Onsager's bound for 4 line charges in a round harmonic trap

4 classical line charges (or point vortices) move in a plane, each of charge q = 1. A pair at distance r has the energy −qq′ ln r, and the trap gives each particle ρ²/2, where ρ is its distance from the centre. Enclose the lowest energy E₀.

Bounds are rounded outwards (lower ones down, upper ones up). Gaps come from the printed bounds.

Onsager's idea is to smear each charge over a disc of radius a. By Newton's theorem that can only lower the repulsions, and it adds the self-energy q²(1/8 − ½ ln a). The result is a charged fluid, whose energy is convex in its density, so it can't lie below the fluid's equilibrium.

The fluid. A layer that encloses the charge y balances at ρ² = y, and adds (y/2)(1 − ln y) per unit charge, whose integral is y²(3/8 − ¼ ln y). Here y runs from 0 to 4, so ρ runs from 0 to 2 and the energy is 0.4548.

Smearing also raises a particle's trap energy by (1/4)qa². The two costs are least at a² = q, when the disc has the fluid's density, and then total q²(3/8 − ½ ln a). So a = 1, and with the unrounded a each particle costs 0.375. Subtracting 1.5000 gives E₀ ≥ −1.0452.

The best of 300 numerical descents gives −1.0452 ≤ E₀ ≤ −0.9889. Its particles lie at these ρ:
fluid | crystal | 2a | median distance to the nearest particle
0.00–2.00 | 4 at 1.22 | 2.00 | 1.73

Overlapping discs account for 7.0% of the gap (uncertified, from unrounded values): 4 pairs within 2.00, the closest at 1.73. The rest is the smeared crystal's energy above the fluid's. Relative to Σq² = 4, the gap is 1.4%. Other shapes, each at its best size, do no better:
smearing | lower bound | gap
hollow rings | −1.239 | 6.3%
Gaussian clouds | −1.123 | 3.4%